A sum of squares for the transverse-field Ising model on a wheel with six spokes

Each site has a spin ½ with Pauli matrices X, Y, Z, and a string is a product of these. Enclose the lowest eigenvalue E₀ of
  (a) H = −2Z₁Z₂ − 2Z₁Z₆ − 3Z₁Z₇ − 2Z₂Z₃ − 3Z₂Z₇ − 2Z₃Z₄ − 3Z₃Z₇ − 2Z₄Z₅ − 3Z₄Z₇ − 2Z₅Z₆ − 3Z₅Z₇ − 3Z₆Z₇ − 3X₁ − 3X₂ − 3X₃ − 3X₄ − 3X₅ − 3X₆ − 2X₇
  (b) H = 3Z₁Z₂ + 3Z₁Z₆ + 3Z₁Z₇ + 3Z₂Z₃ + 3Z₂Z₇ + 3Z₃Z₄ + 3Z₃Z₇ + 3Z₄Z₅ + 3Z₄Z₇ + 3Z₅Z₆ + 3Z₅Z₇ + 3Z₆Z₇ − 2X₁ − 2X₂ − 2X₃ − 2X₄ − 2X₅ − 2X₆ − 2X₇

Bounds are rounded outwards (lower ones down, upper ones up). Unless stated otherwise, percentages come from the rounded numbers as printed.

(a) Giving each term its own lowest eigenvalue, E₀ ≥ −50. The aim is to write the energy as a constant plus squares A†A, whose means cannot be negative. H is unchanged by the site permutations (1 2 3 4 5 6) and (1 3)(4 6). Average the ground state over the group that these generate, and write ≃ between operators that then have equal means. Then H ≃ −12Z₁Z₂ − 18Z₁Z₇ − 18X₁ − 2X₇. In A†A, two strings with real coefficients leave a cross term only if they commute, and a relative factor i reverses that. Take
  A₁ = Z₁Z₆ + X₁ − 3X₇ − iY₆Z₇ − iZ₃Y₇ − iZ₄Y₇
    A₁†A₁ = 14 − 6Z₁Z₆X₇ − 2Z₁X₆Z₇ − 6X₁X₇ + 6Y₆Y₇ − 6Z₃Z₇ − 6Z₄Z₇ + 2Z₃Z₄ ≃ 14 − 6Z₁Z₂X₇ − 2Z₁X₂Z₇ − 6X₁X₇ + 6Y₁Y₇ − 12Z₁Z₇ + 2Z₁Z₂
  A₂ = 18 − 5Z₂Z₃ − 11Z₂Z₇ − Z₃Z₄ − 4X₃ − X₇ + 8iY₂Z₇
    A₂†A₂ = 552 − 180Z₂Z₃ − 396Z₂Z₇ − 36Z₃Z₄ − 144X₃ − 36X₇ + 110Z₃Z₇ + 10Z₂Z₄ + 10Z₂Z₃X₇ − 80X₂Z₃Z₇ + 22Z₂Z₃Z₄Z₇ + 88Z₂X₃Z₇ − 176X₂ + 2Z₃Z₄X₇ + 8X₃X₇ − 16Y₂Y₇ ≃ 552 − 216Z₁Z₂ − 286Z₁Z₇ − 320X₁ − 36X₇ + 10Z₁Z₃ + 12Z₁Z₂X₇ + 8Z₁X₂Z₇ + 22Z₁Z₂Z₃Z₇ + 8X₁X₇ − 16Y₁Y₇
Let W = 2A₁†A₁ + A₂†A₂, and compare it with the energy term by term:
operator | coefficient in W | in 18H
Z₁Z₂ | 2·2 − 216 = −212 | −216
Z₁Z₇ | 2·(−12) − 286 = −310 | −324
X₁ | −320 | −324
X₇ | −36 | −36
Z₁Z₂X₇ | 2·(−6) + 12 = 0 | 0
Z₁X₂Z₇ | 2·(−2) + 8 = 4 | 0
X₁X₇ | 2·(−6) + 8 = −4 | 0
Y₁Y₇ | 2·6 − 16 = −4 | 0
Z₁Z₃ | 10 | 0
Z₁Z₂Z₃Z₇ | 22 | 0
1 | 2·14 + 552 = 580 | 0
So 18H ≃ W − 580 − 4Z₁Z₂ − 14Z₁Z₇ − 4X₁ − 4Z₁X₂Z₇ + 4X₁X₇ + 4Y₁Y₇ − 10Z₁Z₃ − 22Z₁Z₂Z₃Z₇. As ⟨W⟩ ≥ 0 and no string's mean exceeds 1 in size, E₀ ≥ (−580 − 4 − 14 − 4 − 4 − 4 − 4 − 10 − 22)/18 = −323/9 ≥ −35.8889.

For an upper bound, take these blocks side by side (unnormalized, with Z = 1 on ↑):
  5|↑↑⟩ + |↑↓⟩ + |↓↑⟩ on sites 1 and 6, with ⟨X₁⟩ = ⟨X₆⟩ = 10/27, ⟨Z₁⟩ = ⟨Z₆⟩ = 25/27, ⟨Z₁Z₆⟩ = 23/27
  5|↑↑↑⟩ + |↑↓↑⟩ + |↓↑↑⟩ on sites 2, 5 and 7, with ⟨X₂⟩ = ⟨X₅⟩ = 10/27, ⟨Z₂⟩ = ⟨Z₅⟩ = ⟨Z₂Z₇⟩ = ⟨Z₅Z₇⟩ = 25/27, ⟨X₇⟩ = 0, ⟨Z₇⟩ = 1
  5|↑↑⟩ + |↑↓⟩ + |↓↑⟩ on sites 3 and 4, with ⟨X₃⟩ = ⟨X₄⟩ = 10/27, ⟨Z₃⟩ = ⟨Z₄⟩ = 25/27, ⟨Z₃Z₄⟩ = 23/27
A term's mean is the product of its parts' means in the blocks. This gives ⟨H⟩ = −2·(25/27)·(25/27) − 2·(23/27) − 3·(25/27) − 2·(25/27)·(25/27) − 3·(25/27) − 2·(23/27) − 3·(25/27) − 2·(25/27)·(25/27) − 3·(25/27) − 2·(25/27)·(25/27) − 3·(25/27) − 3·(25/27) − 3·(10/27) − 3·(10/27) − 3·(10/27) − 3·(10/27) − 3·(10/27) − 3·(10/27) ≤ −33.5994.

Hence −35.8889 ≤ E₀ ≤ −33.5994, a gap of 6.8% of the trial energy's depth below the spectrum's mean (at 0). Numerically (uncertified) E₀ ≈ −33.9662, so the lower bound has 84% of the slack. Of the unrounded lower bound's slack in the ground state, in shares rounded to add up, the squares in turn hold 17%, 18%, and the leftover terms 65%.

(b) Term by term, E₀ ≥ −50. Average as before. Then H ≃ 18Z₁Z₂ + 18Z₁Z₇ − 12X₁ − 2X₇. Take
  A₁ = 10 + 3Z₁Z₂ + 8Z₁Z₆ + 6Z₁Z₇ + 2Z₂Z₇ + Z₄Z₇ − 2Z₅Z₇ + 2Z₆Z₇ − 4X₁ − 3iZ₁Y₆
    A₁†A₁ = 247 + 84Z₁Z₂ + 184Z₁Z₆ + 164Z₁Z₇ + 76Z₂Z₇ + 20Z₄Z₇ − 40Z₅Z₇ + 136Z₆Z₇ − 80X₁ + 56Z₂Z₆ + 6Z₁Z₂Z₄Z₇ − 12Z₁Z₂Z₅Z₇ + 44Z₁Z₂Z₆Z₇ + 16Z₁Z₄Z₆Z₇ − 32Z₁Z₅Z₆Z₇ − 48X₆ + 12Z₁Z₄ − 24Z₁Z₅ + 4Z₂Z₄ − 8Z₂Z₅ − 16X₁Z₂Z₇ − 4Z₄Z₅ + 4Z₄Z₆ − 8X₁Z₄Z₇ − 8Z₅Z₆ + 16X₁Z₅Z₇ − 16X₁Z₆Z₇ − 12Z₁X₆Z₇ + 24Y₁Y₆ ≃ 247 + 256Z₁Z₂ + 356Z₁Z₇ − 128X₁ + 40Z₁Z₃ + 10Z₁Z₂Z₄Z₇ + 12Z₁Z₂Z₃Z₇ + 4Z₁Z₄ − 44Z₁X₂Z₇ − 8Z₁X₄Z₇ + 16Z₁X₃Z₇ + 24Y₁Y₂
  A₂ = 7 − Z₂Z₇ + 4Z₃Z₄ − 4X₃ + iY₂Z₃ + 2iY₃Z₇ − 2Z₁Z₃ + Z₃Z₆
    A₂†A₂ = 92 − 14Z₂Z₇ + 56Z₃Z₄ − 56X₃ − 28Z₁Z₃ + 14Z₃Z₆ − 8Z₂Z₃Z₄Z₇ + 8Z₂X₃Z₇ − 2X₂Z₃Z₇ + 4Z₁Z₂Z₃Z₇ − 2Z₂Z₃Z₆Z₇ + 16X₃Z₄Z₇ − 16Z₁Z₄ + 8Z₄Z₆ − 8Y₂Y₃ + 16Z₃Z₇ − 8Z₁X₃Z₇ + 4X₃Z₆Z₇ − 4Z₁Z₆ ≃ 92 + 2Z₁Z₇ + 52Z₁Z₂ − 56X₁ − 20Z₁Z₃ − 2Z₁Z₄ − 4Z₁Z₂Z₃Z₇ + 22Z₁X₂Z₇ − 2Z₁Z₂Z₄Z₇ − 8Y₁Y₂ − 8Z₁X₃Z₇ + 4Z₁X₄Z₇
Let W = A₁†A₁ + 2A₂†A₂:
operator | in W | in 20H
Z₁Z₂ | 256 + 2·52 = 360 | 360
Z₁Z₇ | 356 + 2·2 = 360 | 360
X₁ | −128 + 2·(−56) = −240 | −240
X₇ | 0 | −40
Z₁Z₃ | 40 + 2·(−20) = 0 | 0
Z₁Z₂Z₄Z₇ | 10 + 2·(−2) = 6 | 0
Z₁Z₂Z₃Z₇ | 12 + 2·(−4) = 4 | 0
Z₁Z₄ | 4 + 2·(−2) = 0 | 0
Z₁X₂Z₇ | −44 + 2·22 = 0 | 0
Z₁X₄Z₇ | −8 + 2·4 = 0 | 0
Z₁X₃Z₇ | 16 + 2·(−8) = 0 | 0
Y₁Y₂ | 24 + 2·(−8) = 8 | 0
1 | 247 + 2·92 = 431 | 0
So 20H ≃ W − 431 − 40X₇ − 6Z₁Z₂Z₄Z₇ − 4Z₁Z₂Z₃Z₇ − 8Y₁Y₂. Thus E₀ ≥ (−431 − 40 − 6 − 4 − 8)/20 = −24.45.

For an upper bound, take these blocks side by side:
  |↑↑↑⟩ + 2|↑↑↓⟩ + 7|↓↑↑⟩ + 7|↓↑↓⟩ + 2|↓↓↑⟩ + |↓↓↓⟩ on sites 1, 6 and 7, with ⟨X₁⟩ = ⟨X₆⟩ = 7/18, ⟨Z₁⟩ = −49/54, ⟨Z₆⟩ = 49/54, ⟨X₇⟩ = 53/54, ⟨Z₇⟩ = 0, ⟨Z₁Z₆⟩ = −22/27, ⟨Z₁Z₇⟩ = ⟨Z₆Z₇⟩ = −1/18
  |↑↑⟩ + 6|↑↓⟩ + |↓↓⟩ on sites 2 and 3, with ⟨X₂⟩ = ⟨X₃⟩ = 6/19, ⟨Z₂⟩ = 18/19, ⟨Z₃⟩ = −18/19, ⟨Z₂Z₃⟩ = −17/19
  |↑↑⟩ + 6|↑↓⟩ + |↓↓⟩ on sites 4 and 5, with ⟨X₄⟩ = ⟨X₅⟩ = 6/19, ⟨Z₄⟩ = 18/19, ⟨Z₅⟩ = −18/19, ⟨Z₄Z₅⟩ = −17/19
This gives ⟨H⟩ = 3·(−49/54)·(18/19) + 3·(−22/27) + 3·(−1/18) + 3·(−17/19) + 3·(−18/19)·(18/19) + 3·(−17/19) + 3·(−18/19)·(49/54) + 3·(−1/18) − 2·(7/18) − 2·(6/19) − 2·(6/19) − 2·(6/19) − 2·(6/19) − 2·(7/18) − 2·(53/54) ≤ −22.0414.

Hence −24.45 ≤ E₀ ≤ −22.0414, a gap of 11% of the trial energy's depth below the spectrum's mean (at 0). Numerically E₀ ≈ −22.6127, so the lower bound has 76% of the slack. The squares hold 16%, 31%, and the leftover terms 53%.